A particle in an undecomino

A B · ·
C D · ·
E F G ·
H I J K

A to K are unit squares. Bound the lowest eigenvalue λ of the continuum −∇² in the lettered region, with ψ = 0 on its walls. How much does λ rise when one square is removed?

Bounds, including those on each rise, are rounded outwards (lower ones down, upper ones up). Gaps and rises come from the printed bounds.

Enlarging the region lowers λ, so the enclosing 4×4 box gives λ ≥ π²(1/16 + 1/16) ≥ 1.233. Rounding it into a disc of the same area 11 also lowers it (Faber–Krahn), so λ ≥ 2.4048²π/11 ≥ 1.651. Along a wall-to-wall chord of length ℓ, the kinetic energy is at least π²/ℓ² per unit probability. Summed over the axis-parallel chords through a point, 1/ℓ² is 1/16 + 1/16 = 1/8 in H and I; 1/16 + 1/9 = 25/144 in E and F; 1/16 + 1/4 = 5/16 in A, B, C, D and J; 1/9 + 1/4 = 13/36 in G; 1/16 + 1 = 17/16 in K. So λ ≥ π²/8 ≥ 1.233.

The inscribed 2×4 rectangle ABCDEFHI gives λ ≤ 5π²/16 ≤ 3.085. A better trial state mixes the normalized ground states of two rectangles, each extended by zero: u₁ on ABCDEFHI (2×4, level 3.085) and u₂ on EFGHIJ (3×2, level 3.565). Where they overlap, (∫uᵢuⱼ, ∫∇uᵢ·∇uⱼ) is (0.486, 0.834) for u₁u₂. These are rounded to the safe side, and ψ = 5u₁ + 3u₂ has ∫ψ² ≥ 48.58 and ∫|∇ψ|² ≤ 134.23, so λ ≤ 2.764.

Hersch's method gives each shared edge its own number p, and adds p∫ψ² over that edge to the energy on one side and −p∫ψ² on the other, which changes nothing in total. Each square then separates into intervals with these Robin coefficients at their ends (∞ at walls), and λ is at least the lowest square's level. The table gives each interval's two coefficients and its ground state, with rounded constants and coordinates measured within the square, and adds up the exact levels, each rounded down.

square | x ends: ground state | y ends: ground state | level ≥
A | (∞, 0.04): sin(1.60x) | (−1.05, ∞): sinh(0.389(1−y)) | 2.546 − 0.152 = 2.394
B | (−0.04, ∞): sin(1.54(1−x)) | (−0.99, ∞): sin(0.173(1−y)) | 2.386 + 0.029 = 2.415
C | (∞, −0.23): sin(1.41x) | (−0.26, 1.05): sin(0.638(1−y) + 0.55) | 1.985 + 0.406 = 2.391
D | (0.23, ∞): sin(1.70(1−x)) | (−0.77, 0.99): sinh(0.712(1−y) + 0.91) | 2.906 − 0.507 = 2.399
E | (∞, −0.39): sin(1.27x) | (0.6, 0.26): cos(0.883y − 0.60) | 1.622 + 0.779 = 2.401
F | (0.39, 1.15): cos(1.13x − 0.33) | (0.48, 0.77): cos(1.06y − 0.43) | 1.272 + 1.115 = 2.387
G | (−1.15, ∞): sinh(0.681(1−x)) | (0.21, ∞): sin(1.69(1−y)) | −0.464 + 2.870 = 2.406
H | (∞, −0.53): sin(1.13x) | (∞, −0.6): sin(1.05y) | 1.284 + 1.108 = 2.392
I | (0.53, 0.56): cos(0.999x − 0.49) | (∞, −0.48): sin(1.19y) | 0.997 + 1.407 = 2.404
J | (−0.56, 2.75): sin(0.610(1−x) + 0.22) | (∞, −0.21): sin(1.42y) | 0.371 + 2.028 = 2.399
K | (−2.75, ∞): sinh(2.73(1−x)) | (∞, ∞): sin(πy) | −7.435 + 9.869 = 2.434

Hence λ ≥ 2.387, set by F. Subdividing tightens this. Each row below uses the optimal p on its grid for the lower bound, and Rayleigh–Ritz with piecewise biquadratic functions for the upper one. Graded parts grow as 1:3:5:… from both ends.

parts per side | numbers p | functions | lower | upper | gap/upper | time
1 | 14 | 29 | 2.396 | 2.553 | 6.1% | 6 ms
2 equal | 72 | 145 | 2.458 | 2.533 | 3.0% | 10 ms
4 equal | 320 | 641 | 2.493 | 2.527 | 1.3% | 30 ms
8 equal | 1344 | 2689 | 2.509 | 2.525 | 0.63% | 90 ms
8 graded | 1344 | 2689 | 2.5152 | 2.5231 | 0.31% | 90 ms
16 graded | 5504 | 11009 | 2.5206 | 2.5229 | 0.091% | 0.5 s

The certificate's 2.387 closes 84% of the gap between Faber–Krahn's 1.651 and the upper bound 2.5229.

Removing a square can only raise λ. The same method encloses the new level, here for seven of the squares, favouring the well-occupied ones, beside the (uncertified) probability that each held before. Rises are measured from [2.5206, 2.5229].

removed | probability | lower | upper | rise
A | 1.6% | 2.669 | 2.674 | 5.7% to 6.1%
D | 12% | 3.420 | 3.424 | 35% to 36%
E | 16% | 4.230 | 4.244 | 67% to 69%
F | 32% | 4.694 | 4.699 | 86% to 87%
H | 5.1% | 3.159 | 3.168 | 25% to 26%
I | 13% | 3.405 | 3.409 | 34% to 36%
J, which cuts off K | 3.9% | 2.888 | 2.893 | 14% to 15%